Bottom of the lowest band, from local energies, in a rhombohedral lattice with space group R3c

A particle in the infinite continuum has H = −∇² + V, where

V = −0.6 C₁ − 0.4 C₂
C₁ = sin(x − 2z) − sin(y + 2z) − sin(x − y + 2z)
C₂ = [sin(2x − y) − sin(x − 2y) − sin(x + y)] sin 3z

The coordinates are the phases bᵢ·r of the conventional cell's reciprocal basis, so ∇² = ∂x² + ∂x∂y + ∂y² + 0.25∂z², with energies in units of ħ²b₁²/2m. Reciprocal vectors G = (h, j, l) have integer entries with j + l − h divisible by 3, and |G|² = h² + hj + j² + 0.25l². Bound the least energy E₀, which is measured from V's mean.

Bounds and percentage ranges are rounded outwards (lower limits down, upper ones up). Percentages come from the printed numbers.

Term by term V ≥ −(0.6×3 + 0.4×3) = −3, and subdividing the cell proves V ≥ v = −1.81. To improve on E₀ ≥ −1.81, write H = (∇ + ∇S)†·(∇ + ∇S) + ε, with S real and periodic. Here ε = V + ∇²S − |∇S|² is the local energy of exp(−S). The first term is nonnegative and annihilates exp(−S), so min ε ≤ E₀ ≤ max ε (Barta).

Build S from C₁ and C₂. Each symmetrized wave C below has −∇²C = tC, so its coefficient in ∇Cᵢ·∇Cⱼ is that in CᵢCⱼ times (tᵢ + tⱼ − t)/2.

wave | t | size at most
C₁ | 2 | 3
C₂ | 5.25 | 3
C₃ = cos(2x − y) + cos(x − 2y) + cos(x + y) | 3 | 3
C₄ = cos(x + 4z) + cos(y − 4z) + cos(x − y − 4z) | 5 | 3
C₅ = sin(3x − 2y − z) + sin(3x − y + z) − sin(2x − 3y − z) − sin(2x + y + z) − sin(x − 3y + z) − sin(x + 2y − z) | 7.25 | 6
C₆ = cos(2x − 4z) + cos(2y + 4z) + cos(2x − 2y + 4z) | 8 | 3
C₇ = cos 3x + cos 3y + cos(3x − 3y) | 9 | 3
C₈ = cos 6z | 9 | 1
C₉ = cos(4x − 2y) + cos(2x − 4y) + cos(2x + 2y) | 12 | 3
C₁₀ = [cos(2x − y) + cos(x − 2y) + cos(x + y)] cos 6z | 12 | 3
C₁₁ = sin(3x − 2y + 5z) + sin(3x − y − 5z) − sin(2x − 3y + 5z) − sin(2x + y − 5z) − sin(x − 3y − 5z) − sin(x + 2y + 5z) | 13.25 | 6
C₁₂ = cos(3x + 6z) + cos(3y − 6z) + cos(3x − 3y − 6z) | 18 | 3
C₁₃ = cos(3x − 6z) + cos(3y + 6z) + cos(3x − 3y + 6z) | 18 | 3
C₁₄ = [cos(4x − 2y) + cos(2x − 4y) + cos(2x + 2y)] cos 6z | 21 | 3

C₁² = 3/2 + C₃ − C₄ − (1/2) C₆, so |∇C₁|² = 3 + (1/2) C₃ + (1/2) C₄ + C₆
C₁C₂ = −(1/4) C₅ + (1/4) C₁₁, so ∇C₁·∇C₂ = −(3/4) C₁₁
C₂² = 3/4 − (1/2) C₃ + (1/2) C₇ − (3/4) C₈ − (1/4) C₉ + (1/2) C₁₀ − (1/4) C₁₂ − (1/4) C₁₃ + (1/4) C₁₄, so |∇C₂|² = 63/16 − (15/8) C₃ + (3/8) C₇ − (9/16) C₈ + (3/16) C₉ − (3/8) C₁₀ + (15/16) C₁₂ + (15/16) C₁₃ − (21/16) C₁₄

For S = s₁C₁ + s₂C₂, ε has mean −3 s₁² − 3.9375 s₂², and its terms include C₁ times −0.6 − 2 s₁ and C₂ times −0.4 − 5.25 s₂.

The coefficients −0.3 and −8/105 would make ∇²S cancel V. Tuned for a term-by-term estimate, S = −0.3 C₁ − 0.076 C₂ gives
ε = −0.292743 − 0.001 C₂ − 0.03417 C₃ − 0.045 C₄ − 0.09 C₆ − 0.002166 C₇ + 0.003249 C₈ − 0.001083 C₉ + 0.002166 C₁₀ + 0.0342 C₁₁ − 0.005415 C₁₂ − 0.005415 C₁₃ + 0.007581 C₁₄.
The waves add up to at most 0.7905 in size, so E₀ ≥ −1.084.

Tuned for the true minimum, S = −0.22 C₁ − 0.062 C₂ gives
ε = −0.16033575 − 0.16 C₁ − 0.0745 C₂ − 0.0169925 C₃ − 0.0242 C₄ − 0.0484 C₆ − 0.0014415 C₇ + 0.00216225 C₈ − 0.00072075 C₉ + 0.0014415 C₁₀ + 0.02046 C₁₁ − 0.00360375 C₁₂ − 0.00360375 C₁₃ + 0.00504525 C₁₄.
Subdivision proves −0.568 ≤ ε ≤ 0.49 everywhere.

Since min ε is concave in S, it can be maximized numerically, and then proved by subdivision. The listed waves join S in order of their terms' sizes in the last ε above. The shortfall is measured from the upper end of −0.2796 ≤ E₀ ≤ −0.2795, which Ritz's method and a Schur complement give in 484 fully symmetric functions (the ground state is positive, so it has that symmetry).

waves in S | rounded coefficients of C₁, C₂ | E₀ ≥ | relative shortfall | time
C₁ and C₂ | −0.22, −0.061 | −0.568 | 103% | 0.1 s
+ C₆, C₁₁ | −0.27, −0.065 | −0.419 | 50% | 0.5 s
+ C₃, C₄, C₁₄ | −0.28, −0.071 | −0.334 | 19% | 0.9 s
+ C₅, C₇, C₈, C₉, C₁₀, C₁₂, C₁₃ | −0.28, −0.072 | −0.324 | 16% | 0.8 s

The dual of the first row minimizes the energy over densities subject only to the uncertainty relation ⟨−∇²⟩ ≥ ⟨C₁⟩²/⟨3 + (1/2) C₃ + (1/2) C₄ + C₆⟩ and those for other mixtures of C₁ and C₂. These means are uncertified:

mean of | relaxed density | ground state
C₁ | 1.5 | 0.8
C₂ | 0 | 0.091
−∇² | 0.34 | 0.26

Second-order perturbation theory gives −0.6²×(3/2)/2 − 0.4²×(3/4)/5.25 ≈ −0.29286, which is provably too low, by 4.7% to 4.8% of |E₀|.